Consistent marginals for the spin-(1, ½, ½, 1) Heisenberg tetramerized chain

Each cell n ∈ ℤ has spins aₙ, bₙ, cₙ and dₙ of lengths 1, ½, ½ and 1 (ħ = 1), and

H = Σₙ [aₙ·bₙ + bₙ·cₙ + cₙ·dₙ + 0.75 dₙ·aₙ₊₁].

Bound the ground-state energy per cell, e, by requiring a cluster's density matrix to look translation invariant.

Gaps and percentages come from the printed, rounded numbers.

On the consecutive sites c₁, d₁, a₂, b₂, c₂, d₂, a₃ (written c₁…a₃), sharing each term equally among its copies gives

K = a₂·b₂ + b₂·c₂ + (1/2) (c₁·d₁ + c₂·d₂) + (3/8) (d₁·a₂ + d₂·a₃),

whose translates add up to H. The lowest sectors of K begin at −3.2076 for total spin ½ (30 multiplets), −2.754 for 3/2 (42) and −2.138 for 5/2 (34). So e ≥ −3.2076 (bounds are verified and rounded outwards). Averaged over translations, the true state has the same reduced density matrix (marginal) on c₁d₁a₂ and c₂d₂a₃, and minimizing ⟨K⟩ under that condition raises the bound to −3.1621. To see what matters, each row below requires one more operator to have the same mean on all its copies in the cluster. Each was picked for its gain and simplicity, from up to 13 tried at that step.

operator | copies' means in the previous optimal density matrix | e ≥ | part of the full gain so far
cₙ·dₙ | −0.97, −0.76 | −3.1643 | 95%
dₙ·aₙ₊₁ | −1.492, −1.546 | −3.16211 | 99.98%

The multipliers of these conditions add terms that cancel between translates. Rounded, they give the certificate

K′ = a₂·b₂ + b₂·c₂ + 0.25 c₁·d₁ + 0.75 c₂·d₂ + 0.5 d₁·a₂ + 0.25 d₂·a₃.

The lowest sectors of K′ begin at −3.16462 for total spin ½, −2.860 for 3/2 and −2.399 for 5/2. So e ≥ −3.1647. The last row's −3.16211 uses the multipliers before rounding, and the full −3.1621 uses all the conditions, in separate certificates.

Matrix-product states of bond dimension χ give e ≤ −3.036 (χ = 2), −3.110 (χ = 4), −3.1396 (χ = 8) and −3.1397 (χ = 16 to 32). The best product state found has −2.0000, so the correlation energy is about 1.1397. The table's three lower bounds impose no condition, equal means for the terms of H, and equal marginals. The gap from the third to −3.1397 is given relative to the correlation energy.

best cluster tried of each length | states | no condition | terms of H | marginals | gap | time
a₁…a₂ | 108 | −3.234 | −3.234 | −3.234 | 8.3% | 0.1 s
a₁…b₂ | 216 | −3.201 | −3.198 | −3.198 | 5.1% | 0.2 s
c₁…a₃ | 648 | −3.2076 | −3.16211 | −3.1621 | 2.0% | 0.4 s
a₁…d₂ | 1296 | −3.211 | −3.164 | −3.1621 | 2.0% | 0.6 s
a₁…a₃ | 3888 | −3.180 | −3.150 | −3.1490 | 0.82% | 3 s
b₁…c₃ | 5184 | −3.174 | −3.1496 | −3.1491 | 0.82% | 7 s

Hence −3.1490 ≤ e ≤ −3.1397. The lower bound comes from the marginals on a₁…a₃, by a separate certificate that is not printed. On b₁…c₃, operators outside H close 5% of the gap left at −3.1496.

uncertified mean | optimum on 7 spins | on 10 | trial state
aₙ·bₙ | −0.889 | −0.900 | −0.916
bₙ·cₙ | −0.252 | −0.234 | −0.205
cₙ·dₙ | −0.889 | −0.900 | −0.916
dₙ·aₙ₊₁ | −1.508 | −1.487 | −1.470

The optimum has entropy 1.00 bits on c₁…a₃ but 1.35 on c₁d₁a₂, a drop that no translation-invariant state can have. On b₁…c₃ the drop is 2.0 bits.

With coefficient g on O = dₙ·aₙ₊₁, equal marginals within b₁…c₃ and freshly optimized trial states with χ ≤ 16 give:

g | e ≥ | e ≤ | product state | gap | ⟨O⟩ at the optimum | in the trial state
0.375 | −2.6081 | −2.6032 | −1.6250 | 0.50% | −1.397 | −1.391
0.75 | −3.1491 | −3.1397 | −2.0000 | 0.82% | −1.487 | −1.470
1.125 | −3.725 | −3.705 | −2.375 | 1.5% | −1.581 | −1.551
1.5 | −4.336 | −4.303 | −2.750 | 2.1% | −1.676 | −1.637
2.25 | −5.654 | −5.626 | −3.500 | 1.3% | −1.827 | −1.857